The transverse-field Ising model on a three-bladed propeller of triangles, at Γ = 0.5

With Pauli matrices on 7 sites, H = C − Γ Σ Xᵢ and C = Σ J ZᵢZⱼ over 9 bonds:
J = 1 on 1–2, 1–3, 1–4, 1–5, 1–6, 1–7, 2–3, 4–5, 6–7
Bound the lowest energy E₀.

Bounds are rounded outwards (lower ones down, upper ones up), and the values g(b) are rounded down before they are summed. Errors come from the printed bounds.

C is least, −3, in 54 configurations, such as {1} down, which frustrates 2–3, 4–5, 6–7. So −3 − 7×0.5 = −6.5 ≤ E₀ ≤ −3.5, the energy with every X = 1. Give each site half of its bonds' energy, of size at most ½Σ|J|. Xᵢ anticommutes with that, so E₀ ≥ −6×√(0.5² + 1²) − √(0.5² + 3²) ≥ −9.750. That ignores frustration. Sharing out only 0.1C, and bounding the rest by C's minimum, E₀ ≥ −0.9×3 − 6×√(0.5² + 0.1²) − √(0.5² + 0.3²) ≥ −6.343.

No off-diagonal element is positive, so E₀ ≥ min Hψ/ψ over configurations, for any ψ > 0 (Barta). Take ψ = r^(C/2) with r = 0.64. If flipping site i raises C by 2bᵢ, then Hψ/ψ = Σ g(bᵢ) with g(b) = −b/2 − 0.5×0.64ᵇ, which is at least −3.035 at b = 6, −2.084 at 4, −1.205 at 2, −0.5 at 0, −0.221 at −2, −0.981 at −4, −4.276 at −6. The worst configuration at each value of C:
C | configurations | down spins of the worst | Hψ/ψ
−3 | 54 | {1} | g(6) + 6g(0) ≥ −6.035
1 | 54 | {2,4} | 2g(2) + 2g(0) + 3g(−2) ≥ −4.073
5 | 18 | {2} | g(2) + g(0) + 4g(−2) + g(−4) ≥ −3.57
9 | 2 | {} | 6g(−2) + g(−6) ≥ −5.602
So Barta's bound is E₀ ≥ −6.035.

The eigenvector certifies −5.49752 ≤ E₀ ≤ −5.49751. It has mean X ≈ 0.79, and weight ≈ 0.94 on the 54 minima of C. Optimized Barta and Rayleigh bounds, with sizes counted after symmetry, and errors from that upper end relative to the 1.99751 that it gains below −3.5:
  log ψ ∝ C (1 parameter): −6.033 (27%) and −5.477 (1.0%)
  a weight per bond (2 parameters): −5.786 (14%) and −5.484 (0.68%)
  + ZᵢZⱼ at distance 2 (3 parameters): −5.652 (7.7%) and −5.4945 (0.15%)
  + any function of each bᵢ (7 parameters): −5.5022 (0.23%) and −5.49749 (<0.01%)
Minimizing ⟨H⟩ subject only to ⟨O†O⟩ ≥ 0 needs no enumeration. It gives −5.907 (21%; 11 moments) with O spanned by 1 and single Paulis, −5.781 (14%; 17 moments) with bond ZZ too and −5.5009 (0.17%; 50 moments) with all bond strings.

The two simple lower bounds at other fields, each retuned, with wC shared out among the sites and the rest bounded by C's minimum:
Γ | w | anticommutation ≥ | r | Barta ≥ | E₀ ≤
0.25 | 0.05 | −4.68 | 0.56 | −4.51 | −4.17
1 | 0.25 | −9.69 | 0.73 | −9.16 | −8.43
3 | 0.7 | −23.05 | 0.865 | −22.26 | −21.63
10 | 1 | −70.74 | 0.9527 | −70.48 | −70.21